Cutting an acyclic C₁₄H₁₆ non-Kekulé diradical into fragments: lower bounds in the Hubbard model

The molecule is C₁₄H₁₆, with the SMILES [CH2]C(=C)C(C=C)=C([CH2])C(=C)C=CC=C. Its 14 carbons, numbered in that order, have one π orbital each, and the 13 bonds are 1–2–3, 4–5–6, 7–8, 9–10, 11–12–13–14, 2–4, 4–7, 7–9 and 9–11. The Hamiltonian is H = −t Σ hᵢⱼ + U Σ nᵢ↑nᵢ↓, where hᵢⱼ = Σσ (c†ᵢσ cⱼσ + h.c.) hops along a bond. Here t = 1 and U = 4, so energies are in units of t.

We bound E₀, the lowest energy of this finite lattice model with 14 π electrons, using interacting pieces of at most six atoms.

Bounds are rounded outwards (lower ones down, upper ones up, after a tiny safety margin that can shift even round values). Gaps and percentages come from the printed numbers.

From above, the best determinant found, with Sᶻ = 1, gives −6.015 and a matrix-product state of bond dimension 200 gives E₀ ≤ −7.354, with a hopping energy of −12.4. For a lower bound, put xᵢ = nᵢ − 1 and qᵢ = xᵢ²/2. Since Σxᵢ = 0, the on-site terms equal 4Σqᵢ. If H is cut into pieces, E₀ is at least the sum of their lowest eigenvalues, each taken over all electron numbers N and spins S (Anderson's bound).

Start with the bonds. Each term is shared equally among those of the 13 pieces that contain it. Like pieces share a row.

piece | how many | N, S | energy ≥
−h₁₂ + 4q₁ + (4/3)q₂ | 4 | 2, 0 | −1.07037
−h₂₄ + (4/3)(q₂ + q₄) | 3 | 2, 0 | −1.44152
−h₄₅ + (4/3)q₄ + 2q₅ | 2 | 2, 0 | −1.33334
−h₅₆ + 2q₅ + 4q₆ | 2 | 2, 0 | −1.00001
−h₁₁,₁₂ + 2(q₁₁ + q₁₂) | 2 | 2, 0 | −1.23607

So E₀ ≥ −4×1.07037 − 3×1.44152 − 2×1.33334 − 2×1.00001 − 2×1.23607 = −15.74488. The pieces' ground states disagree: ⟨q₂⟩ is 0.111 in {1, 2} but 0.171 in {2, 4} (the symmetry-averaged trial state has 0.121). Moving a little of a term to the piece where it contributes the higher energy raises the sum.

The next table tunes the shares, then adds a free-electron piece that spans the whole graph (its minimum is −Σ|one-electron levels|), and then lets overlapping pieces trade terms Sᵢ·Sⱼ, xᵢxⱼ and longer hops that cancel in the sum. A piece that lies inside a larger one is dropped.

pieces | how many | atoms in each | equal | tuned | free piece | trades | gap/hopping energy | seconds
bonds | 13 | 2 | −15.745 | −15.530 | −12.457 | −12.457 | 41% | 2.5
stars (an atom and its neighbours) | 8 | 3–4 | −9.306 | −8.090 | −8.090 | −8.053 | 5.6% | 4.2
connected triples | 16 | 3 | −10.581 | −9.504 | −9.440 | −9.354 | 16% | 5.7
connected sets of four | 22 | 4 | −10.705 | −8.006 | −8.006 | −7.906 | 4.5% | 22
bonds with all their neighbours | 7 | 4–6 | −9.374 | −7.779 | −7.779 | −7.697 | 2.8% | 30

For the bonds with all their neighbours, the three steps remove 79%, 0% and 4% of the equal shares' gap.

Here is a whole certificate on the bonds with all their neighbours, with the shares from the column “tuned” rounded. A piece's slack is its mean in the trial state less its bound.

piece | copies | N, S | energy ≥ | slack
−(h₁₂ + h₂₃) − 0.8h₂₄ − 0.16h₄₅ − 0.17h₄₇ + 4(q₁ + q₃) + 4.02q₂ + 1.68q₄ + 0.03q₅ − 0.02q₇ | 1 | 6, 0 | −1.733 | 0.077
−0.09h₂₄ − 0.72h₄₅ − 0.1h₄₇ − h₅₆ − 0.01q₂ + 0.94q₄ + 3.96q₅ + 4q₆ + 0.03q₇ | 1 | 5, 1/2 | −1.231 | 0.068
−0.11h₂₄ − 0.12h₄₅ − 0.55h₄₇ − 0.7h₇₈ − 0.33h₇₉ − 0.01q₂ + 1.36q₄ + 0.01q₅ + 2.8q₇ + 2.79q₈ − 0.03q₉ | 1 | 5, 1/2 or 7, 1/2 | −1.035 | 0.092
−0.18h₄₇ − 0.3h₇₈ − 0.23h₇₉ − 0.1h₉,₁₀ − 0.05h₉,₁₁ + 0.02q₄ + 1.29q₇ + 1.21q₈ + 0.52q₉ + 0.33q₁₀ − 0.02q₁₁ | 1 | 6, 0 | −0.494 | 0.031
−0.44h₇₉ − 0.9h₉,₁₀ − 0.95h₉,₁₁ − 0.57h₁₁,₁₂ − 0.1q₇ + 3.51q₉ + 3.67q₁₀ + 4.46q₁₁ + 0.28q₁₂ | 1 | 5, 1/2 | −1.703 | 0.107
−0.01h₁₁,₁₂ + 0.03(q₁₁ + q₁₂) | 1 | 2, 0 | −0.011 | 0.005
−0.42h₁₁,₁₂ − (h₁₂,₁₃ + h₁₃,₁₄) − 0.47q₁₁ + 3.69q₁₂ + 4(q₁₃ + q₁₄) | 1 | 4, 0 | −1.579 | 0.053

So E₀ ≥ −1.733 − 1.231 − 1.035 − 0.494 − 1.703 − 0.011 − 1.579 = −7.786. The slacks add up to 0.433, which is this certificate's gap up to rounding, and 25% of that lies in the piece on {7, 9, 10, 11, 12}. The best entry in the table of all the cuts gives −7.697 ≤ E₀ ≤ −7.354.